The quadrupole moment Θ_xx of the tetracyanoethylene radical anion from density matrices under an energy cap

The tetracyanoethylene radical anion, C₆N₄⁻, has the SMILES N#CC(C#N)=C(C#N)C#N when neutral, whose order numbers its heavy atoms. It is held planar, with these (y, z) in Å and their images under y → −y and z → −z: N1 (−2.09, −2.19), C2 (−1.46, −1.20), C3 (−0.72, 0). Ĥ is the Coulomb Hamiltonian of 7 of its 11 valence π electrons (58 electrons in all are frozen) in 8 orbitals: π₃² π₄² π₅² π₆¹ of Hartree–Fock (ROHF) in cc-pVDZ, and the 4 virtual π combinations closest to the STO-3G space. Its rounded integrals define a finite-basis problem, not the continuum one. Energies are in mEh, with totals counted from E(ROHF) = −445.033 Eh. The spin-averaged Fock levels are π₃ −352, π₄ −346, π₅ −237 (23% each on C3 and C6), π₆ 7 (32% each on C3 and C6), π₇ 419, π₈ 428, π₉ 506 and π₁₀ 604 (15% each on C3 and C6). Percentages are uncertified weights of orbitals on atoms and, below, of vectors in excitations i → a of the ROHF determinant (only the largest are listed).

ψ is the lowest of 588 ²B₁g states (in D₂h), and A is the quadrupole moment Θ_xx, ½Σq(3x² − r²) over all charges q, about the centre of nuclear charge (in ea₀²). Operators are projected on these states. Enclose ⟨A⟩ in ψ by semidefinite programs over the 316 elements of the spin-averaged one- and two-electron density matrices, given the electron number N, the spin S and an upper bound U on the energy. Only the mean of S² is imposed, which is weaker than working in the state of largest S_z. Bounds are rounded outwards. Widths are taken from the printed bounds; other table entries, intermediate steps and diagnostics use unrounded values.

The one-electron matrix of A has the rounded eigenvalues 0.95, 2.79, 5.23, 5.35, 10.17, 12.96, 15.45, 15.47, and the nuclei and frozen electrons add −37.68. Filling the unrounded ones from either end with 4 up spins and 3 down spins gives A₋ = −14.4 ≤ A ≤ A₊ = 60.3. Shell by shell, ROHF gives −37.680 (nuclei and frozen electrons) + 2×10.600 (π₃) + 2×10.839 (π₄) + 2×7.277 (π₅) + 4.326 (π₆) ≈ 24.08. Every state has ⟨O†O⟩ ≥ 0 for O ~ aa (D), a†a† (Q) and a†a (G), and ⟨O†O + OO†⟩ ≥ 0 for aaa (T1) and a†aa (T2). For O ~ a†a that keep its spin and spatial symmetry, the eigenstate ψ also obeys 4 Brillouin equations ⟨[Ĥ, O]⟩ = 0 (B) and, being the lowest, stability, ⟨[O†, [Ĥ, O]]⟩ ≥ 0 (St). So ⟨A⟩ lies between the extremes of A over all density matrices that pass these tests and have ⟨Ĥ⟩ ≤ U; no gap is needed. With U = −41.50, from full CI, verified dual solutions give these intervals, whose widths are in units of 0.102, the distance from ROHF's 24.079 to the uncertified true 23.977:
conditions | largest block | seconds | energy ≥ | ⟨A⟩ | width
D and occupations ≤ 2 | 12 | 0.11 | −1285 | [−8.2, 60.0] | 670
DQ | 12 | 0.11 | −176 | [15.2, 32.5] | 170
DQG | 16 | 0.26 | −57 | [20.4, 27.6] | 71
DQG + B | 16 | 0.25 | −57 | [23.4, 24.5] | 11
DQG + T1 + T2 | 128 | 5.5 | −43.7 | [22.6, 25.4] | 27
DQG + T1 + T2 + B | 128 | 5.2 | −43.7 | [23.82, 24.15] | 3.2

B removes 85% of the DQG width. It cannot raise the energy bound, since the relaxed set is closed under orbital rotations. T1 and T2 take the distance from that bound to U from 15.5 to 2.2, for which a square-root law predicts a width of 7.2×√(2.2/15.5) ≈ 2.7; it is 2.8. Keeping occupations between 0 and 2, DQG + B gives [22.7, 25.1] without D, [23.2, 24.7] without Q and [19.5, 29.1] without G.

On states of this N and S, with the squares O†O sorted by O's spin, the DQG certificates read, with rounded multipliers, A − 20.4 ⪰ 0.120(U − Ĥ) + squares, whose mean in ψ includes 61% from singlet G, 14% from triplet G and 11% from singlet D; and 27.6 − A ⪰ 0.122(U − Ĥ) + squares, whose mean in ψ includes 58% from singlet G, 17% from triplet G and 11% from singlet D. DQG's extreme one-electron density matrices (uncertified) differ most in:
element | of A | at the minimum | in ψ | at the maximum
π₅–π₉ | 5.05 | −0.118 | −0.004 | 0.093
π₃–π₇ | 5.1 | −0.118 | −0.008 | 0.084
π₄–π₈ | 5.04 | −0.107 | −0.007 | 0.091
π₆–π₁₀ | 4.44 | −0.023 | 0.014 | 0.082
The minimum has |⟨[Ĥ, O]⟩| = 160 for the rotation of π₃ into π₇, and a violated doublet T2 condition, led by a†(π₆) a(π₆) a(π₅). The maximum has |⟨[Ĥ, O]⟩| = 160 for the rotation of π₅ into π₉, and a violated doublet T2 condition, led by a†(π₆) a(π₆) a(π₅).

Looser caps give these intervals, beside the extremes over genuine states under the same cap:
cap U | all ²B₁g states (uncertified) | DQG | DQG + B | DQG + B + St
none | – | [−14.4, 60.3] | [1.4, 42.4] | [5.8, 38.1]
0 (ROHF) | [18.0, 30.1] | [17.0, 31.0] | [22.7, 25.2] | [22.7, 25.2]
−40.3 (CISD) | [22.9, 25.0] | [20.2, 27.8] | [23.4, 24.5] | [23.4, 24.5]
−41.50 (full CI) | [23.89, 24.07] | [20.4, 27.6] | [23.4, 24.5] | [23.4, 24.5]

Under the ROHF and CISD caps, DQG + B gives a narrower interval than perfect knowledge of which density matrices belong to states would. With no cap, B and St leave 43% of DQG's interval, and B alone 55%. Every interval contains the ROHF value, 24.079, so the direction of the correlation shift is not decided. ⟨A⟩ is positive, as DQ is the first to prove.